Rydberg blockade on a king's graph with vacancies (24 atoms), at detuning Δ = 1

24 atoms sit on a square grid of spacing 1 (dots are empty):
  .  1  2  .  3  4
  5  6  7  8  9 10
  . 11  . 12 13 14
 15 16 17 18 19 20
  . 21 22 23  . 24
A radius of 1.6 blockades 60 pairs. No such pair may be doubly excited. In units of half the Rabi frequency, H = −Σ σˣᵢ − Δk on the allowed configurations, where k counts excited atoms and Δ = 1. Bound the lowest energy E₀.

Bounds, including those on Hψ/ψ, ⟨k⟩ and the cliques' levels, are rounded outwards (lower ones down, upper ones up). Widths come from the printed bounds.

Keeping the blockade only inside the cliques {1,2,6,7}, {3,4,9,10}, {5,11}, {8,12}, {13,14,19,20}, {15,16,21}, {17,18,22,23}, {24} enlarges the space, which can only lower the energy. Each clique is then a superatom whose drive grows as √size, with lowest level −(1 + √(1 + 4×4))/2 > −2.562, −(1 + √(1 + 4×3))/2 > −2.303, −(1 + √(1 + 4×2))/2 = −2 and −(1 + √(1 + 4×1))/2 > −1.619, so E₀ ≥ −4×2.562 − 2.303 − 2×2 − 1.619 = −18.17.

Off-diagonal elements are ≤ 0, so E₀ ≥ min Hψ/ψ for any ψ > 0 (Barta). The N(k) configurations with k excitations leave at most F(k) atoms free to be excited. Take ψ = 0.77ᵏ. Then Hψ/ψ (last column) is lowest for an excited set that leaves the most free:
k | N | such a set | its free atoms | F | −k/0.77 − k − 0.77F ≥
0 | 1 | {} | {1…24} | 24 | −18.48
1 | 24 | {24} | {1…18,21,22,23} | 21 | −18.47
2 | 216 | {2,5} | {3,4,9,10,12…24} | 17 | −17.69
3 | 928 | {4,14,24} | {1,2,5,6,7,8,11,12,15,16,17,18,21,22,23} | 15 | −18.45
4 | 2010 | {2,5,15,24} | {3,4,9,10,12,13,14,17,18,22,23} | 11 | −17.67
5 | 2153 | {1,4,8,14,24} | {11,15,16,17,18,21,22,23} | 8 | −17.66
6 | 1076 | {2,3,5,12,14,24} | {15,16,21,22,23} | 5 | −17.65
7 | 216 | {2,3,5,12,14,23,24} | {15,16,21} | 3 | −18.41
8 | 14 | {1,3,11,12,14,21,23,24} | {} | 0 | −18.39
So this ψ gives E₀ ≥ −18.48. From above, ψ = 0.75ᵏ weights the rows by N×0.5625ᵏ ≈ 1, 13.5, 68.3, 165, 201, 121, 34.1, 3.85, 0.140. The unrounded weights give ⟨k⟩ ≥ 3.762, so E₀ ≤ −(1 + 2/0.75)⟨k⟩ ≤ −13.79.

Now let ψ be any function of k. Barta gives E₀ ≥ −17.84 if every ratio r(k) = ψ(k+1)/ψ(k) has F(k)r(k) ≤ 17.84 − k − k/r(k−1). Rounding each down:
  r(0) = 17.84/24 → 0.7433
  r(1) = (17.84 − 1 − 1/0.7433)/21 → 0.7378
  r(2) = (17.84 − 2 − 2/0.7378)/17 → 0.7723
  r(3) = (17.84 − 3 − 3/0.7723)/15 → 0.7303
  r(4) = (17.84 − 4 − 4/0.7303)/11 → 0.7602
  r(5) = (17.84 − 5 − 5/0.7602)/8 → 0.7828
  r(6) = (17.84 − 6 − 6/0.7828)/5 → 0.835
  r(7) = (17.84 − 7 − 7/0.835)/3 → 0.8189
and finally 17.84 − 8 − 8/0.8189 ≈ 0.071 ≥ 0. This is a tridiagonal eigenproblem with squared off-diagonals (k+1)F(k) = 24, 42, 51, 60, 55, 48, 35, 24. Rayleigh's upper bound replaces F(k) by its mean (k+1)N(k+1)/N(k), giving 24, 2²×216/24 ≈ 36.0, 3²×928/216 ≈ 38.7, 4²×2010/928 ≈ 34.7, 5²×2153/2010 ≈ 26.8, 6²×1076/2153 ≈ 18.0, 7²×216/1076 ≈ 9.84, 8²×14/216 ≈ 4.15.

Barta's and Rayleigh's bounds, each optimized separately, with parameters counted after symmetry and widths relative to the 6.7778 that driving provably gains below −8:
  ψ(k), from the two tridiagonal eigenvalues (8 parameters): [−17.8377, −13.8731], 58%
  a factor per excited atom (24 parameters, 0.3 s): [−17.1705, −14.6816], 37%
  × a function of k (31 parameters, 0.2 s): [−16.4561, −14.6948], 26%
  × a factor per free atom (53 parameters, 2 s): [−15.2012, −14.7671], 6.4%
  eigenvector (all 6638 configurations): [−14.7779, −14.7778]

Elsewhere ψ(k) gives [−5.13, −4.68] at Δ = −4, [−13.46, −10.64] at Δ = 0, [−23.38, −18.71] at Δ = 2 and [−161.19, −160.20] at Δ = 20. For large Δ the ends approach −8Δ − 24/Δ and −8Δ − 4.15/Δ.